Density-matrix bounds for cyanocyclobutadiene (C₅H₃N) as the C4–C5 bond stretches, (8e, 8o)

The model geometry is planar Cs, with these bond lengths in Å: C1–C2 1.33; C1–C4 1.58; C2–C3 1.53; C3–C4 1.34; C4–C5 1.38; C5–N 1.15; C1–H1 1.07; C2–H2 1.07; C3–H3 1.07. Angles: C4–C5–N 180°, C4–C1–C2 89°, C5–C4–C1 133°, H1–C1–C2 138°, H2–C2–C1 136°, H3–C3–C2 134°. From there C4–C5 is set to r = 1.2, 1.38, 1.7, 2, 2.3, 2.8 and 3.5 Å, the pieces moving rigidly. At each point H is the Coulomb Hamiltonian of 8 electrons in the 8 natural orbitals of a ¹A′ CASSCF/6-31G solution, with 16 inner orbitals (14 a′, 2 a″) kept full. This finite model is defined by its integrals in double precision, and its lower bounds say nothing about the continuum.

Orbitals at 1.38 Å (Cs labels; main atomic weights):
1 (a′): σ(C4–C5); C5 2p 32%, C4 2p 24%, C4 2s 21%
2 (a′): σ(C3–C4); C4 2p 34%, C3 2s 24%, C3 2p 21%
3 (a′): σ(C2–C3); C3 2p 48%, C2 2p 31%
4 (a″): π(C3–C4); C4 2p 49%, C3 2p 45%
5 (a″): π*(C3–C4); C3 2p 53%, C4 2p 43%
6 (a′): σ*(C2–C3); C3 2p 39%, C2 2p 31%
7 (a′): σ*(C3–C4); C3/C4 2p 37%, C3 2s 28%, C4 2s 27%
8 (a′): σ*(C4–C5); C4 2p 37%, C5 2s 31%, C5 2p 13%

E(r) is H's lowest singlet eigenvalue, in millihartree (mEh) from −245.265 hartree. The correlation energy will mean its depth below the restricted Hartree–Fock solution of H that is reached from Φ, the closed-shell determinant of these orbitals with most weight in that state. How do the lower bounds hold up along this path, and do MP2 or coupled cluster fall below them?

Energy bounds are rounded outwards (lower ones down, upper ones up), and MP2, CCSD and CCSD(T) energies towards E. The bounds' gaps, and the percentages that follow, come from the printed numbers.

⟨H⟩ is linear in the one- and two-electron density matrices (the moments), so its minimum under conditions that every state obeys is a lower bound, here certified in interval arithmetic. The minimizing moments are called the optimum. With annihilators a, occupations n = a†a and their total N, ⟨B†B⟩ ≥ 0 for any linear combination B of monomials aa (D), a†a† (Q) or a†a (G). For aaa (T1) or a†aa (T2), the three-electron terms cancel in ⟨B†B + BB†⟩ ≥ 0. The moments are spin-invariant, and obey the sum rules ⟨X(N − 8)⟩ = ⟨XS_z⟩ = 0 for X = 1 or a†a.

Full CI gives the trial state Ψ (¹A′), which is numerically exact, so the gaps below are the lower bounds' own slack.
r | natural occupations | weight of Φ | correlation energy | E ≤
1.2 Å | 1.99 1.98 1.97 1.90 0.10 0.02 0.02 0.01 | 0.93 | 94.0 | −42.676
1.38 Å | 1.99 1.98 1.97 1.90 0.10 0.02 0.02 0.01 | 0.93 | 101 | −101.032
1.7 Å | 1.98 1.97 1.97 1.90 0.10 0.03 0.02 0.02 | 0.91 | 113 | −71.140
2 Å | 1.98 1.97 1.93 1.89 0.11 0.07 0.02 0.02 | 0.89 | 126 | −13.705
2.3 Å | 1.98 1.97 1.89 1.87 0.14 0.11 0.02 0.02 | 0.86 | 141 | 35.798
2.8 Å | 1.98 1.97 1.88 1.64 0.36 0.12 0.02 0.02 | 0.75 | 176 | 88.484
3.5 Å | 1.98 1.97 1.87 1.25 0.75 0.13 0.02 0.02 | 0.57 | 241 | 111.859

Lower bounds, with each gap as a share of the correlation energy:
r | DQ | DQG | DQG+T1 | DQG+T1+T2
1.2 Å | −365 (343%) | −51.93 (9.8%) | −44.94 (2.4%) | −42.922 (0.26%)
1.38 Å | −547 (442%) | −111.34 (10%) | −103.59 (2.5%) | −101.314 (0.28%)
1.7 Å | −794 (640%) | −83.57 (11%) | −74.52 (3.0%) | −71.530 (0.35%)
2 Å | −850 (664%) | −27.93 (11%) | −17.96 (3.4%) | −14.236 (0.42%)
2.3 Å | −844 (624%) | 20.09 (11%) | 30.80 (3.5%) | 35.114 (0.49%)
2.8 Å | −808 (509%) | 71.07 (9.9%) | 82.84 (3.2%) | 87.614 (0.49%)
3.5 Å | −759 (361%) | 94.77 (7.1%) | 106.80 (2.1%) | 111.025 (0.35%)
mean seconds | 0.1 | 0.2 | 0.5 | 4.0

Next is the DQG optimum, uncertified. An eigenvalue is the least value of a condition's mean square over B with coefficients of norm 1 (– if above −10⁻⁵).
r | DQG gap | largest difference from Ψ's occupations | T1 eigenvalue | T2 eigenvalue | gap closed by T1
1.2 Å | 9.254 | 0.011 | −0.0042 | −0.0071 | 76%
1.38 Å | 10.308 | 0.012 | −0.0049 | −0.0079 | 75%
1.7 Å | 12.43 | 0.014 | −0.0073 | −0.011 | 73%
2 Å | 14.225 | 0.019 | −0.010 | −0.015 | 70%
2.3 Å | 15.708 | 0.026 | −0.012 | −0.019 | 68%
2.8 Å | 17.414 | 0.036 | −0.019 | −0.029 | 68%
3.5 Å | 17.089 | 0.034 | −0.023 | −0.033 | 70%

At 1.38 Å, Ψ has the leading weights |22220000⟩ 0.925, |22202000⟩ 0.040, |21211010⟩ 0.0066 (digits are occupations of that point's natural orbitals, in order). The DQG optimum violates T1, for example on orbitals 3 [σ(C2–C3)], 6 [σ*(C2–C3)] and 7 [σ*(C3–C4)]. Take B₁ = a₆↓a₆↑a₃↑ and B₂ = a₇↑a₆↓a₃↑ (braces are anticommutators).
rounded mean of | Ψ | DQG
{B₁†, B₁} = n₃↑n₆↑n₆↓ + (1−n₃↑)(1−n₆↑)(1−n₆↓) = 1 − n₃↑ − n₆↑ − n₆↓ + n₃↑n₆↑ + n₃↑n₆↓ + n₆↑n₆↓ | 0.0033 | 0.0016
{B₂†, B₂} = n₃↑n₆↓n₇↑ + (1−n₃↑)(1−n₆↓)(1−n₇↑) | 0.0031 | 0.0013
{B₁†, B₂} = −[n₃↑n₆↓ − (1−n₃↑)(1−n₆↓)]a†₆↑a₇↑ = (1 − n₃↑ − n₆↓)a†₆↑a₇↑ | −0.0023 | −0.0031
In the last column the cross term's size exceeds the Cauchy–Schwarz limit √(0.0016×0.0013) = 0.0014. For B = B₁ + B₂, ⟨B†B + BB†⟩ = 0.0016 + 0.0013 − 2×0.0031 = −0.0033, against 0.0018 in Ψ. Alone, this 2×2 block gives E ≥ −111.25, closing 0.9% of the gap.

That optimum also violates T2, for example on orbitals 2 [σ(C3–C4)], 6 [σ*(C2–C3)] and 7 [σ*(C3–C4)]. Take B₁ = a†₆↓a₇↑a₂↓ and B₂ = a†₆↓a₆↑a₂↓.
rounded mean of | Ψ | DQG
{B₁†, B₁} = n₂↓(1−n₆↓)n₇↑ + (1−n₂↓)n₆↓(1−n₇↑) = n₆↓ − n₂↓n₆↓ + n₂↓n₇↑ − n₆↓n₇↑ | 0.0073 | 0.0056
{B₂†, B₂} = n₂↓n₆↑(1−n₆↓) + (1−n₂↓)(1−n₆↑)n₆↓ | 0.0027 | 0.0019
{B₁†, B₂} = [n₂↓(1−n₆↓) − (1−n₂↓)n₆↓]a†₇↑a₆↑ = (n₂↓ − n₆↓)a†₇↑a₆↑ | −0.0021 | −0.0044
In the last column the cross term's size exceeds the Cauchy–Schwarz limit √(0.0056×0.0019) = 0.0033. For B = B₁ + B₂, ⟨B†B + BB†⟩ = 0.0056 + 0.0019 − 2×0.0044 = −0.0013, against 0.0058 in Ψ. Alone, this 2×2 block gives E ≥ −111.30, closing 0.4% of the gap.

At 2.8 Å, where the DQG gap is largest in mEh, Ψ has the leading weights |22220000⟩ 0.752, |22202000⟩ 0.157, |22020200⟩ 0.037. The DQG optimum violates T2, for example on orbitals 3 [π(C3–C4)], 4 [σ(C4–C5)], 5 [σ*(C4–C5)] and 6 [π*(C3–C4)]. Take B₁ = a†₃↓a₆↑a₄↑ and B₂ = a†₄↓a₅↑a₄↑.
rounded mean of | Ψ | DQG
{B₁†, B₁} = (1−n₃↓)n₄↑n₆↑ + n₃↓(1−n₄↑)(1−n₆↑) = n₃↓ − n₃↓n₄↑ − n₃↓n₆↑ + n₄↑n₆↑ | 0.199 | 0.194
{B₂†, B₂} = n₄↑(1−n₄↓)n₅↑ + (1−n₄↑)n₄↓(1−n₅↑) | 0.009 | 0.005
{B₁†, B₂} = −[n₄↑ + (1−n₄↑)]a†₄↓a†₆↑a₅↑a₃↓ = −a†₄↓a†₆↑a₅↑a₃↓ | 0.039 | 0.056
In the last column the cross term's size exceeds the Cauchy–Schwarz limit √(0.194×0.005) = 0.031. For B = B₁ − 3B₂, ⟨B†B + BB†⟩ = 0.194 + 9×0.005 − 6×0.056 = −0.097, against 0.046 in Ψ. Alone, this 2×2 block gives E ≥ 71.93, closing 4.9% of the gap.

That optimum also violates T1, for example on orbitals 3 [π(C3–C4)], 4 [σ(C4–C5)], 5 [σ*(C4–C5)] and 6 [π*(C3–C4)]. Take B₁ = a₅↑a₃↓a₃↑ and B₂ = a₆↑a₄↓a₃↑.
rounded mean of | Ψ | DQG
{B₁†, B₁} = n₃↑n₃↓n₅↑ + (1−n₃↑)(1−n₃↓)(1−n₅↑) = 1 − n₃↑ − n₃↓ − n₅↑ + n₃↑n₃↓ + n₃↑n₅↑ + n₃↓n₅↑ | 0.198 | 0.195
{B₂†, B₂} = n₃↑n₄↓n₆↑ + (1−n₃↑)(1−n₄↓)(1−n₆↑) | 0.010 | 0.008
{B₁†, B₂} = [n₃↑ + (1−n₃↑)]a†₃↓a†₅↑a₆↑a₄↓ = a†₃↓a†₅↑a₆↑a₄↓ | −0.039 | −0.056
In the last column the cross term's size exceeds the Cauchy–Schwarz limit √(0.195×0.008) = 0.039. For B = B₁ + 3B₂, ⟨B†B + BB†⟩ = 0.195 + 9×0.008 − 6×0.056 = −0.069, against 0.054 in Ψ. Alone, this 2×2 block gives E ≥ 71.36, closing 1.7% of the gap.

At 3.5 Å, Ψ has the leading weights |22220000⟩ 0.566, |22202000⟩ 0.335, |22020200⟩ 0.028. The DQG optimum violates T2, for example on orbitals 3 [π(C3–C4)], 4 [σ(C4–C5)], 5 [σ*(C4–C5)] and 6 [π*(C3–C4)]. Take B₁ = a†₃↓a₆↑a₄↑ and B₂ = a†₄↓a₅↑a₄↑.
rounded mean of | Ψ | DQG
{B₁†, B₁} = (1−n₃↓)n₄↑n₆↑ + n₃↓(1−n₄↑)(1−n₆↑) = n₃↓ − n₃↓n₄↑ − n₃↓n₆↑ + n₄↑n₆↑ | 0.371 | 0.361
{B₂†, B₂} = n₄↑(1−n₄↓)n₅↑ + (1−n₄↑)n₄↓(1−n₅↑) | 0.016 | 0.006
{B₁†, B₂} = −[n₄↑ + (1−n₄↑)]a†₄↓a†₆↑a₅↑a₃↓ = −a†₄↓a†₆↑a₅↑a₃↓ | −0.064 | −0.078
In the last column the cross term's size exceeds the Cauchy–Schwarz limit √(0.361×0.006) = 0.047. For B = B₁ + 4B₂, ⟨B†B + BB†⟩ = 0.361 + 16×0.006 − 8×0.078 = −0.167, against 0.115 in Ψ. Alone, this 2×2 block, the better of two tried, gives E ≥ 95.16, closing 2.3% of the gap.

MP2, CCSD (iterated from the CISD amplitudes) and CCSD(T) are floating-point values for the same H, on the restricted Hartree–Fock solution that Φ relaxes to. A value below a lower bound is marked with the first rung that shows it. A ? means that the printed bounds do not decide. Unmarked values lie above E.
r | HOMO–LUMO gap (hartree) | MP2 | CCSD | CCSD(T)
1.2 Å | 0.57 | −21.1 | −42.00 | −42.34
1.38 Å | 0.59 | −77.6 | −100.37 | −100.67
1.7 Å | 0.60 | −43.3 | −70.35 | −70.73
2 Å | 0.58 | 19.5 | −12.64 | −13.25
2.3 Å | 0.48 | 75.8 | 37.28 | 36.21
2.8 Å | 0.38 | 146.8 | 90.8 | 87.88 ?
3.5 Å | 0.23 | 196.8 | 114.4 | 104.1 < DQG+T1
CCSD(T) is below this H's exact energy at 3.5 Å, by at least 111.025 − 104.1 = 6.925 mEh (2.9% of the correlation energy).

One point's lower bound and another's upper bound enclose E(3.5 Å) − E(1.38 Å), which the trial energies put at 212.891.
conditions | at least | at most | width over that
DQG | 94.77 − (−101.032) = 195.802 | 111.859 − (−111.34) = 223.199 | 13%
DQG+T1 | 106.80 − (−101.032) = 207.832 | 111.859 − (−103.59) = 215.449 | 3.6%
DQG+T1+T2 | 111.025 − (−101.032) = 212.057 | 111.859 − (−101.314) = 213.173 | 0.52%
DQG proves that 1.38 Å is the lowest of these points in this orbital space, whereas DQ cannot rule out 1.2 Å, 1.7 Å, 2 Å, 2.3 Å, 2.8 Å or 3.5 Å.